Is there a gap in a qutrit chain with the moves 01 ↔ 10 and 02 ↔ 20?

Each site of an infinite chain has the states |0⟩, |1⟩, |2⟩, and H = Σhᵢ, where hᵢ acts on 2 consecutive sites as P₁ + P₂ + (1/2)P₃, with orthogonal projectors on
P₁: 3|01⟩ + |10⟩
P₂: |02⟩ − 2|20⟩
P₃: the span of |21⟩, |22⟩
Bound Δ, the infimum of the positive spectrum over all finite defects and domain walls between zero-energy states.

All bounds are rounded outwards (lower ones down, upper ones up). The percentage after “at least” comes from the printed bounds, and is rounded down.

The moves conserve the counts N(1) and N(2). Up to period 3, the repeating patterns on which no term acts are 0 and 1.

Upper bounds. H maps a finite defect in such patterns only to other shapes and positions of it, and any positive level among these is at least Δ (z is the Bloch phase per step, tried at ±1). A search of hundreds of defects for low levels gave these examples:
- …000 1 000… only hops, in steps of 1. On it 10H = 10 + 3z + 3z⁻¹. At z = −1 this is 2/5.
- …000 2 000… only hops, in steps of 1. On it 5H = 5 − 2z − 2z⁻¹. At z = 1 this is 1/5.

On 3 sites, h₁+h₂ splits the strings on which it acts into connected classes:
001 010 100 (and 1 more with this spectrum): [[9,3,0], [3,10,3], [0,3,1]]/10, eigenvalues 0, 7/10, 13/10
002 020 200: [[1,−2,0], [−2,5,−2], [0,−2,4]]/5, eigenvalues 0, 3/5, 7/5
012 102 120: [[9,3,0], [3,3,−4], [0,−4,8]]/10, characteristic polynomial x(50x² − 100x + 49), eigenvalues 0, (10 − √2)/10, (10 + √2)/10
021 201 210: [[7,−4,0], [−4,17,3], [0,3,6]]/10, characteristic polynomial 200x³ − 600x² + 476x − 111, eigenvalues 0.451, 0.646, 1.90
022 202 220: [[7,−4,0], [−4,10,−4], [0,−4,13]]/10, characteristic polynomial (x − 1)(100x² − 200x + 59), eigenvalues (10 − √41)/10, 1, (10 + √41)/10
121 (and 3 more with this spectrum): 1/2
221 (and 1 more with this spectrum): 1

Lower bounds. Let εₘ be the least nonzero level of m consecutive terms with open ends. Terms more than 1 apart commute, so their products are ≥ 0, and ‖h‖ ≤ 1. Squaring the block and adding its translates, as Knabe did, then gives Δ ≥ (mεₘ − 1)/(m − 1). Gosset and Mozgunov's weights j(m + 1 − j) on the terms give (ε₇ − 1/12) at m = 7. A semidefinite program also finds a γ for which H² − γH splits into positive m-term pieces and positive distant products, so Δ ≥ γ.
m | largest matrix | εₘ ≥ | in the class of | Knabe | Gosset–Mozgunov | unknowns in the program | γ | seconds
2 | 3 | 0.3596 | 022 | none | none | 4 | 0.199999 | 0.05
3 | 6 | 0.3014 | 0022 | none | 0.00194 | – | not run | 0.02
4 | 10 | 0.2711 | 00022 | 0.0281 | 0.0846 | – | not run | 0.05
5 | 20 | 0.2532 | 000022 | 0.0665 | 0.120 | – | not run | 0.1
6 | 35 | 0.2415 | 0000022 | 0.0898 | 0.139 | – | not run | 0.3
7 | 70 | 0.2335 | 00000022 | 0.105 | 0.150 | – | not run | 0.7

A short certificate, checked exactly, is M = {h₁,h₂} + ΣᵢΣ_P aᵢ(P) g(P) Pᵢ ≥ 0, where h = Σg(P) P:
projector | g | a₁, a₂ | g − Σa
P₁ | 1 | 1/2, 3/10 | 1/5
P₂ | 1 | 2/5, 2/5 | 1/5
P₃ | 1/2 | 0, 3/10 | 1/5
The anticommutators have total weight 1 at distance 1, as in H², and farther terms commute and have products ≥ 0. So the translates of M add up to at most H² − (1/5)H, and Δ ≥ 1/5. On each class of connected states on which a term acts, M is
001 010 100 (and 1 more with this spectrum): [[27,36,9], [36,66,18], [9,18,5]]/100, characteristic polynomial x(5000x² − 4900x + 273), eigenvalues 0, 0.0593, 0.921
002 020 200: [[2,−6,4], [−6,18,−12], [4,−12,8]]/25, eigenvalues 0 (×2), 28/25
012 102 120: [[45,21,−12], [21,17,−20], [−12,−20,32]]/100, characteristic polynomial x(2500x² − 2350x + 441), eigenvalues 0, (47 − √445)/100, (47 + √445)/100
021 201 210: [[43,−72,−12], [−72,203,48], [−12,48,13]]/100, eigenvalues 0.00171, 0.176, 2.41
022 202 220: [[43,−44,16], [−44,72,−68], [16,−68,112]]/100, characteristic polynomial 2500x³ − 5675x² + 2290x − 21, eigenvalues 0.00939, 0.512, 1.75
121 (and 1 more with this spectrum): 3/20
211 (and 1 more with this spectrum): 0
221 (and 1 more with this spectrum): 13/20

The certificate meets the last defect's level, so Δ = 1/5 exactly. The level ε₇ exceeds Δ by at least 16%.